Which excitation classes a density-matrix bound needs: silylphosphaethyne (H₃SiCP) with C–P at 1.9 Å, (6e, 6o)

The model geometry is C3v, with these bond lengths in Å: C–P 1.55; Si–C 1.84; each Si–H 1.49. Angles: P–C–Si 180°, H1–Si–C 110°. From there C–P is set to 1.9 Å, the pieces moving rigidly. H is the Coulomb Hamiltonian of 6 electrons in the 6 natural orbitals of a ¹A′ CASSCF/cc-pVDZ solution, with 16 inner orbitals (13 a′, 3 a″) kept full. This finite model is defined by its integrals in double precision, and its lower bounds say nothing about the continuum.

Orbitals (Cs labels; main atomic weights):
1 (a′): σ(C–P); P 3p 44%, C 2p 34%
2 (a′), 3 (a″): π(C–P); P 3p 52%, C 2p 46%
4 (a′), 5 (a″): π*(C–P); C 2p 51%, P 3p 48%
6 (a′): σ*(C–P); P 3p 49%, C 2s 21%

The determinant Φ with occupations |222000⟩ lies at −669.1278 hartree. E is H's lowest singlet eigenvalue, in millihartree (mEh) from there, and −E will be called the correlation energy. If operators are sorted by whether each index is filled or empty in Φ, which classes tighten the lower bound?

Energy bounds are rounded outwards (lower ones down, upper ones up). The gaps and percentages that follow come from the printed numbers.

⟨H⟩ is linear in the one- and two-electron density matrices (the moments), so its minimum under conditions that every state obeys is a lower bound, here certified in interval arithmetic. The minimizing moments are called the optimum. With annihilators a, occupations n = a†a and their total N, ⟨B†B⟩ ≥ 0 for any linear combination B of monomials aa (D), a†a† (Q) or a†a (G). For aaa (T1) or a†aa (T2), the three-electron terms cancel in ⟨B†B + BB†⟩ ≥ 0. The moments are spin-invariant, and obey the sum rules ⟨X(N − 6)⟩ = ⟨XS_z⟩ = 0 for X = 1 or a†a.

Full CI (95 ¹A′ functions) gives a state Ψ with the leading weights |222000⟩ 0.815, |202200⟩ 0.047, |220020⟩ 0.047, |211110⟩ 0.040, |112101⟩ 0.012, |121011⟩ 0.012 and occupations 1.950, 1.823, 1.823, 0.177, 0.177, 0.050. Ψ proves E ≤ −148.52 and is numerically exact, so a lower bound's gap to that is its own slack. DQG gives E ≥ −158.02 in 0.2 s, a gap of 9.50 mEh, or 6.4% of the correlation energy.

Write o for an annihilator on the filled orbitals 1, 2 and 3, and v for one on the empty 4, 5 and 6. The column Φ has ⟨B†B⟩, or ⟨B†B + BB†⟩, in Φ for a monomial B on distinct spin orbitals. Moments are uncertified. Barring one class of monomials from the B of DQG gives:
class | monomials | Φ | E ≥ without it | factor on the gap
oo (D) | C(6,2) = 15 | 1 | −161.67 | ×1.38
ov (D) | 6×6 = 36 | 0 | −158.10 | ×1.01
vv (D) | C(6,2) = 15 | 0 | −161.67 | ×1.38
o†o† (Q) | C(6,2) = 15 | 0 | −161.16 | ×1.33
o†v† (Q) | 6×6 = 36 | 0 | −158.43 | ×1.04
v†v† (Q) | C(6,2) = 15 | 1 | −161.15 | ×1.33
o†o (G) | 6×6 = 36 | 0 | −171.0 | ×2.37
o†v (G) | 6×6 = 36 | 0 | −856 | ×74.5
v†o (G) | 6×6 = 36 | 1 | −856 | ×74.5
v†v (G) | 6×6 = 36 | 0 | −170.9 | ×2.36

Without vv, the optimum violates D, for example on orbitals 2 [π(C–P)] and 4 [π*(C–P)]. Take B₁ = a₂↓a₂↑ and B₂ = a₄↓a₄↑.
rounded mean of | Ψ | optimum
B₁†B₁ = n₂↑n₂↓ | 0.884 | 0.889
B₂†B₂ = n₄↑n₄↓ | 0.061 | 0.051
B₁†B₂ = a†₂↑a†₂↓a₄↓a₄↑ | −0.225 | −0.245
In the last column the cross term's size exceeds the Cauchy–Schwarz limit √(0.889×0.051) = 0.213. For B = B₁ + 3B₂, ⟨B†B⟩ = 0.889 + 9×0.051 − 6×0.245 = −0.122, against 0.083 in Ψ.

Without o†o†, the optimum violates Q, for example on orbitals 1 [σ(C–P)], 2 [π(C–P)] and 4 [π*(C–P)]. Take B₁ = a†₄↑a†₄↓, B₂ = a†₂↑a†₂↓ and B₃ = a†₁↑a†₁↓.
rounded mean of | Ψ | optimum
B₁†B₁ = (1−n₄↑)(1−n₄↓) = 1 − n₄↑ − n₄↓ + n₄↑n₄↓ | 0.884 | 0.887
B₂†B₂ = (1−n₂↑)(1−n₂↓) = 1 − n₂↑ − n₂↓ + n₂↑n₂↓ | 0.061 | 0.062
B₃†B₃ = (1−n₁↑)(1−n₁↓) = 1 − n₁↑ − n₁↓ + n₁↑n₁↓ | 0.010 | 0.012
B₁†B₂ = a₄↓a₄↑a†₂↑a†₂↓ = a†₂↑a†₂↓a₄↓a₄↑ | −0.225 | −0.248
B₁†B₃ = a₄↓a₄↑a†₁↑a†₁↓ = a†₁↑a†₁↓a₄↓a₄↑ | −0.018 | −0.071
B₂†B₃ = a₂↓a₂↑a†₁↑a†₁↓ = a†₁↑a†₁↓a₂↓a₂↑ | 0.006 | −0.006
For B = B₁ + 2B₂ + 2B₃, the last column gives ⟨B†B⟩ = 0.887 + 4×0.062 + 4×0.012 − 4×0.248 − 4×0.071 − 8×0.006 = −0.141, against 0.244 in Ψ.

Without o†v, the optimum violates G, for example on orbitals 1 [σ(C–P)], 2, 3 [π(C–P)], 4, 5 [π*(C–P)] and 6 [σ*(C–P)]. Take B₁ = a†₅↑a₃↑, B₂ = a†₂↑a₄↑ and B₃ = a†₁↑a₆↑.
rounded mean of | Ψ | optimum
B₁†B₁ = n₃↑(1−n₅↑) = n₃↑ − n₃↑n₅↑ | 0.902 | 0.746
B₂†B₂ = (1−n₂↑)n₄↑ = n₄↑ − n₂↑n₄↑ | 0.079 | 0.254
B₃†B₃ = (1−n₁↑)n₆↑ = n₆↑ − n₁↑n₆↑ | 0.021 | 0.236
B₁†B₂ = a†₃↑a₅↑a†₂↑a₄↑ = a†₂↑a†₃↑a₅↑a₄↑ | 0.033 | 0.434
B₁†B₃ = a†₃↑a₅↑a†₁↑a₆↑ = −a†₁↑a†₃↑a₆↑a₅↑ | 0.030 | 0.413
B₂†B₃ = a†₄↑a₂↑a†₁↑a₆↑ = −a†₁↑a†₄↑a₆↑a₂↑ | 0.031 | −0.012
For B = B₁ − B₂ − B₃, the last column gives ⟨B†B⟩ = 0.746 + 0.254 + 0.236 − 2×0.434 − 2×0.413 − 2×0.012 = −0.482, against 0.938 in Ψ.

Now add one three-index class to DQG. An eigenvalue is the least value of a condition's mean square over B with coefficients of norm 1, here at the DQG optimum (– if above −10⁻⁵).
class | monomials | Φ | eigenvalue | E ≥ | gap closed
ooo (T1) | C(6,3) = 20 | 1 | – | −158.02 | 0%
oov (T1) | C(6,2)×6 = 90 | 0 | −0.011 | −155.35 | 28%
ovv (T1) | 6×C(6,2) = 90 | 0 | −0.011 | −155.54 | 26%
vvv (T1) | C(6,3) = 20 | 1 | – | −158.02 | 0%
o†oo (T2) | 6×C(6,2) = 90 | 0 | −0.00056 | −157.98 | 0.4%
o†ov (T2) | 6×6×6 = 216 | 0 | −0.014 | −154.33 | 39%
o†vv (T2) | 6×C(6,2) = 90 | 1 | – | −158.02 | 0%
v†oo (T2) | 6×C(6,2) = 90 | 1 | – | −158.02 | 0%
v†ov (T2) | 6×6×6 = 216 | 0 | −0.014 | −154.26 | 40%
v†vv (T2) | 6×C(6,2) = 90 | 0 | −0.00066 | −157.98 | 0.4%

Within v†ov, the DQG optimum violates T2, for example on orbitals 1 [σ(C–P)], 3 [π(C–P)], 4, 5 [π*(C–P)] and 6 [σ*(C–P)]. Take B₁ = a†₄↓a₆↑a₁↑ and B₂ = a†₄↓a₅↑a₃↑ (braces are anticommutators).
rounded mean of | Ψ | DQG
{B₁†, B₁} = n₁↑(1−n₄↓)n₆↑ + (1−n₁↑)n₄↓(1−n₆↑) = n₄↓ − n₁↑n₄↓ + n₁↑n₆↑ − n₄↓n₆↑ | 0.0029 | 0.0013
{B₂†, B₂} = n₃↑(1−n₄↓)n₅↑ + (1−n₃↑)n₄↓(1−n₅↑) | 0.0033 | 0.0011
{B₁†, B₂} = [(1−n₄↓) + n₄↓]a†₁↑a†₆↑a₅↑a₃↑ = a†₁↑a†₆↑a₅↑a₃↑ | 0.0016 | 0.0032
In the last column the cross term's size exceeds the Cauchy–Schwarz limit √(0.0013×0.0011) = 0.0012. For B = B₁ − B₂, ⟨B†B + BB†⟩ = 0.0013 + 0.0011 − 2×0.0032 = −0.0040, against 0.0030 in Ψ. Alone, this 2×2 block gives E ≥ −157.92, closing 1.1% of the gap.

Two classes in the same B also bring their cross terms. The best six of the 21 pairs within T1 or T2:
pair | their separate shares | E ≥ | gap closed
o†ov with v†vv | 39% and 0.4% | −153.53 | 47%
o†oo with v†ov | 0.4% and 40% | −153.67 | 46%
o†ov with v†ov | 39% and 40% | −153.91 | 43%
o†vv with v†ov | 0% and 40% | −153.96 | 43%
o†ov with v†oo | 39% and 0% | −153.99 | 42%
v†ov with v†vv | 40% and 0.4% | −154.21 | 40%

Across o†ov and v†vv, the DQG optimum violates T2, for example on orbitals 2, 3 [π(C–P)] and 4, 5 [π*(C–P)]. Take B₁ = a†₅↓a₅↑a₄↑ and B₂ = a†₂↓a₅↑a₃↑.
rounded mean of | Ψ | DQG
{B₁†, B₁} = n₄↑n₅↑(1−n₅↓) + (1−n₄↑)(1−n₅↑)n₅↓ = n₅↓ + n₄↑n₅↑ − n₄↑n₅↓ − n₅↑n₅↓ | 0.0093 | 0.0056
{B₂†, B₂} = (1−n₂↓)n₃↑n₅↑ + n₂↓(1−n₃↑)(1−n₅↑) | 0.0034 | 0.0013
{B₁†, B₂} = [n₅↑ + (1−n₅↑)]a†₂↓a†₄↑a₅↓a₃↑ = a†₂↓a†₄↑a₅↓a₃↑ | −0.0015 | −0.0069
In the last column the cross term's size exceeds the Cauchy–Schwarz limit √(0.0056×0.0013) = 0.0027. For B = B₁ + B₂, ⟨B†B + BB†⟩ = 0.0056 + 0.0013 − 2×0.0069 = −0.0069, against 0.0097 in Ψ. Alone, this 2×2 block gives E ≥ −157.93, closing 0.9% of the gap.

Across o†oo and v†ov, the DQG optimum violates T2, for example on orbitals 2, 3 [π(C–P)] and 4, 5 [π*(C–P)]. Take B₁ = a†₃↓a₃↑a₂↑ and B₂ = a†₄↓a₅↑a₃↑.
rounded mean of | Ψ | DQG
{B₁†, B₁} = n₂↑n₃↑(1−n₃↓) + (1−n₂↑)(1−n₃↑)n₃↓ = n₃↓ + n₂↑n₃↑ − n₂↑n₃↓ − n₃↑n₃↓ | 0.0093 | 0.0057
{B₂†, B₂} = n₃↑(1−n₄↓)n₅↑ + (1−n₃↑)n₄↓(1−n₅↑) | 0.0033 | 0.0011
{B₁†, B₂} = −[n₃↑ + (1−n₃↑)]a†₂↑a†₄↓a₅↑a₃↓ = −a†₂↑a†₄↓a₅↑a₃↓ | 0.0015 | 0.0069
In the last column the cross term's size exceeds the Cauchy–Schwarz limit √(0.0057×0.0011) = 0.0025. For B = B₁ − B₂, ⟨B†B + BB†⟩ = 0.0057 + 0.0011 − 2×0.0069 = −0.0070, against 0.0096 in Ψ. Alone, this 2×2 block gives E ≥ −157.92, closing 1.1% of the gap.

From the best pair, classes are added according to the eigenvalue that they expose at the last optimum.
added | eigenvalue | spin-adapted operators | E ≥ | gap over −E | DQG gap closed | seconds
o†ov, v†vv | −0.017 | 117 | −153.53 | 3.4% | 47% | 0.2
v†oo | −0.0027 | 153 | −152.20 | 2.5% | 61% | 0.3
v†ov | −0.0027 | 234 | −151.28 | 1.9% | 71% | 0.5
o†oo | −0.00088 | 270 | −150.99 | 1.7% | 74% | 0.7
o†vv | −0.00040 | 306 | −150.66 | 1.4% | 77% | 0.8
ooo, oov, ovv, vvv | not calculated | 396 | −150.66 | 1.4% | 77% | 0.8

With 30% of the operators, o†ov and v†vv bring 61% of what all of T1 and T2 bring.